Handy–Bessis bounds for the asymmetric double well 2x⁸ + 2x⁷ + x⁵ − 8x⁴

A particle on the whole line has H = ½p² + V, with V = 2x⁸ + 2x⁷ + x⁵ − 8x⁴ and ħ = m = 1. V has a local minimum of −31.5 at x ≈ −1.55; a local minimum of −3.04 at x ≈ 0.972; a local maximum of 0 at x = 0. Bound the lowest level, E₀.

Bounds, including derived ones, are rounded outwards (lower ones down, upper ones up). Widths come from the printed numbers.

The lowest state has no node, so μₜ = ∫xᵗψ dx are the moments of a positive measure. For a test function h, (H − E)h = R with
  R = −0.5h″ + (2x⁸ + 2x⁷ + x⁵ − 8x⁴ − E)h.
At E = E₀, ∫Rψ dx = 0. Taking h = xᵗ gives
  2μₜ₊₈ + 2μₜ₊₇ + μₜ₊₅ − 8μₜ₊₄ − Eμₜ − 0.5t(t − 1)μₜ₋₂ = 0
With μ₀ = 1, in terms of E, μ₁, μ₂, μ₃, μ₄, μ₅, μ₆ and μ₇,
  μ₈ = 0.5E + 4μ₄ − 0.5μ₅ − μ₇
  μ₉ = −0.5E + 0.5Eμ₁ − 4μ₄ + 4.5μ₅ − 0.5μ₆ + μ₇
  μ₁₀ = 0.5 + 0.5E − 0.5Eμ₁ + 0.5Eμ₂ + 4μ₄ − 4.5μ₅ + 4.5μ₆ − 1.5μ₇
  μ₁₁ = −0.5 − 0.75E + 1.5μ₁ + 0.5Eμ₁ − 0.5Eμ₂ + 0.5Eμ₃ − 6μ₄ + 4.75μ₅ − 4.5μ₆ + 6μ₇

Their Hankel matrix must be positive. For instance,
  μ₆μ₈ − μ₇² = 0.5Eμ₆ + 4μ₄μ₆ − 0.5μ₅μ₆ − μ₆μ₇ − μ₇² ≥ 0
Where that fails, some h has R > 0, which the integral above forbids at E₀. At E = −25,
  h = x⁶ + 5x⁵ + 8x⁴ + 4x³ + x² + 3.02x + 2.15
  h″ = 30x⁴ + 100x³ + 96x² + 24x + 2
  R = 2x¹⁴ + 12x¹³ + 26x¹² + 25x¹¹ + 7x¹⁰ − 23.96x⁹ − 49.66x⁸ − 26.7x⁷ + 20.02x⁶ + 102.99x⁵ + 167.8x⁴ + 50x³ − 23x² + 63.5x + 52.75
R is positive, with minimum 0.019 at x ≈ −1.53. As h > 0 too, the local energy E + R/h exceeds E, and E₀ > −25 (Barta).
At E = −17,
  h = x⁸ + 9x⁷ + 33.7x⁶ + 68.7x⁵ + 84.6x⁴ + 67x³ + 35.85x² + 12.95x + 2.5136
  h″ = 56x⁶ + 378x⁵ + 1011x⁴ + 1374x³ + 1015.2x² + 402x + 71.7
  R = 2x¹⁶ + 20x¹⁵ + 85.4x¹⁴ + 205.8x¹³ + 307.6x¹² + 264.9x¹¹ + 4.8x¹⁰ − 367.4x⁹ − 561.8728x⁸ − 342.1228x⁷ + 271.05x⁶ + 877.8136x⁵ + 912.5912x⁴ + 452x³ + 101.85x² + 19.15x + 6.8812
R is positive, with minimum 0.0031 at x ≈ −1.28. Here h changes sign at x ≈ −1.85 and −1.09. Kept only where h < 0, so that hR < 0, the test function is a trial state of energy below E, so E₀ < −17.
The table has the best bounds found as more moments are used, each with an exactly checked h. Diagonalization guides the search for E. The interval's width is relative to the first excitation energy, E₁ − E₀ ≈ 15.9.

moments up to | matrix size | E₀ | width | seconds
x⁸ | 5 | ≥ −31.5 | — | 0.02
x¹⁰ | 6 | ≥ −31.5 | — | 0.02
x¹² | 7 | ≥ −26.1 | — | 0.03
x¹⁴ | 8 | [−24.2, 0.6] | 1.6 | 0.05
x¹⁶ | 9 | [−24.1, −18.4] | 0.36 | 0.05
x²⁰ | 11 | [−21.9, −19.5] | 0.15 | 0.06
x²⁴ | 13 | [−21.63, −21.05] | 0.036 | 0.1
x²⁸ | 15 | [−21.30, −21.13] | 0.011 | 0.1
x³² | 17 | [−21.271, −21.229] | 0.0026 | 0.2
x⁴⁰ | 21 | [−21.2451, −21.2426] | 1.6×10⁻⁴ | 0.4

Any positive factor may multiply both the measure and the test function, which changes the recursion. With moments up to x²⁴, and factors scaled to the diagonalized state's size:

factor | E₀ | width
exp(−0.05x²) | [−21.63, −21.06] | 0.036
exp(−0.1x²) | [−21.63, −21.05] | 0.036
exp(−0.3x²) | [−21.59, −21.00] | 0.037
exp(−0.01x⁴) | [−21.61, −21.07] | 0.034
exp(−0.03x⁴) | [−21.57, −21.08] | 0.031
exp(−0.06x⁴) | [−21.49, −21.07] | 0.026

With the factor exp(−0.06x⁴),
  R = −0.5h″ + 0.24x³h′ + (2x⁸ + 2x⁷ − 0.0288x⁶ + x⁵ − 8x⁴ + 0.36x² − E)h
  2μₜ₊₈ + 2μₜ₊₇ − 0.0288μₜ₊₆ + μₜ₊₅ − 8μₜ₊₄ + 0.12(2t + 3)μₜ₊₂ − Eμₜ − 0.5t(t − 1)μₜ₋₂ = 0
At E = −24,
  h = x⁸ + 64x⁵ + 197x⁴ + 204x³ + 70x² + 6.9x + 9.06
  h′ = 8x⁷ + 320x⁴ + 788x³ + 612x² + 140x + 6.9
  h″ = 56x⁶ + 1280x³ + 2364x² + 1224x + 140
  R = 2x¹⁶ + 2x¹⁵ − 0.0288x¹⁴ + 129x¹³ + 514x¹² + 800.1568x¹¹ + 608.6064x¹⁰ − 167.0752x⁹ − 1318.096x⁸ − 1444.23872x⁷ − 321.320928x⁶ + 1710.18x⁵ + 4714.32x⁴ + 4260.14x³ + 501.2616x² − 446.4x + 147.44
R is positive, with minimum 0.13 at x ≈ −1.54. Also h > 0, so E₀ > −24.

moments up to | E₀ with this factor | width | seconds
x⁸ | ≥ −31.1 | — | 0.01
x¹⁰ | [−30.3, 0.6] | 1.9 | 0.03
x¹² | [−26.7, −0.02] | 1.7 | 0.04
x¹⁴ | [−23.4, −0.7] | 1.4 | 0.04
x¹⁶ | [−23.4, −17.7] | 0.36 | 0.05
x²⁰ | [−21.9, −20.2] | 0.11 | 0.08
x²⁴ | [−21.49, −21.07] | 0.026 | 0.1
x²⁸ | [−21.281, −21.17] | 0.0070 | 0.2
x³² | [−21.262, −21.235] | 0.0017 | 0.2
x⁴⁰ | [−21.2448, −21.24345] | 8.5×10⁻⁵ | 0.5

E₀ is concave in the coefficient of x⁷ in V, with slope ⟨x⁷⟩. The same method gives E₀ ≥ −20.8825 at 1.98 and E₀ ≥ −21.614 at 2.02. The chords to E₀ ≤ −21.24345 at 2 put ⟨x⁷⟩ in [−18.53, −18.04], and diagonalization gives −18.28.

Let E* be the lowest level for V = 2x⁸ + 2x⁷ + x⁵ − 4x⁴. With test functions exp(−0.06x⁴) h,
  R = −0.5h″ + 0.24x³h′ + (2x⁸ + 2x⁷ − 0.0288x⁶ + x⁵ − 4x⁴ + 0.36x² − E)h
  2μₜ₊₈ + 2μₜ₊₇ − 0.0288μₜ₊₆ + μₜ₊₅ − 4μₜ₊₄ + 0.12(2t + 3)μₜ₊₂ − Eμₜ − 0.5t(t − 1)μₜ₋₂ = 0
  μ₈ = (625E − 225μ₂ + 2500μ₄ − 625μ₅ + 18μ₆ − 1250μ₇)/1250
  μ₉ = (−625E + 625Eμ₁ + 225μ₂ − 375μ₃ − 2500μ₄ + 3125μ₅ − 643μ₆ + 1268μ₇)/1250
At E = −8,
  h = x⁶ + 5x⁵ + 9x⁴ + 8x³ + 5.5x² + 3.6x + 1.43
  h′ = 6x⁵ + 25x⁴ + 36x³ + 24x² + 11x + 3.6
  h″ = 30x⁴ + 100x³ + 108x² + 48x + 11
  R = 2x¹⁴ + 12x¹³ + 27.9712x¹² + 34.856x¹¹ + 27.7408x¹⁰ + 6.9696x⁹ − 16.2984x⁸ − 15.94368x⁷ + 1.438816x⁶ + 35.67x⁵ + 55.9x⁴ + 16.16x³ − 9.4852x² + 4.8x + 5.94
R is positive, with minimum 0.039 at x ≈ −1.39. Also h > 0, so E* > −8.
At E = 3,
  h = x⁴ − 10x³ + 50x² + 50x − 100
  h′ = 4x³ − 30x² + 100x + 50
  h″ = 12x² − 60x + 100
  R = 2x¹² − 18x¹¹ + 79.9712x¹⁰ + 201.288x⁹ − 115.44x⁸ − 111.44x⁷ − 145.8x⁶ − 310.8x⁵ + 439x⁴ + 60x³ − 192x² − 120x + 250
R is positive, with minimum 11 at x ≈ 1.05. Here h changes sign at x ≈ −1.62 and 1.07, so E* < 3.
Moments up to x⁴⁰ put E* in [−5.57213, −5.57156], and E* − E₀ in [15.67132, 15.67324].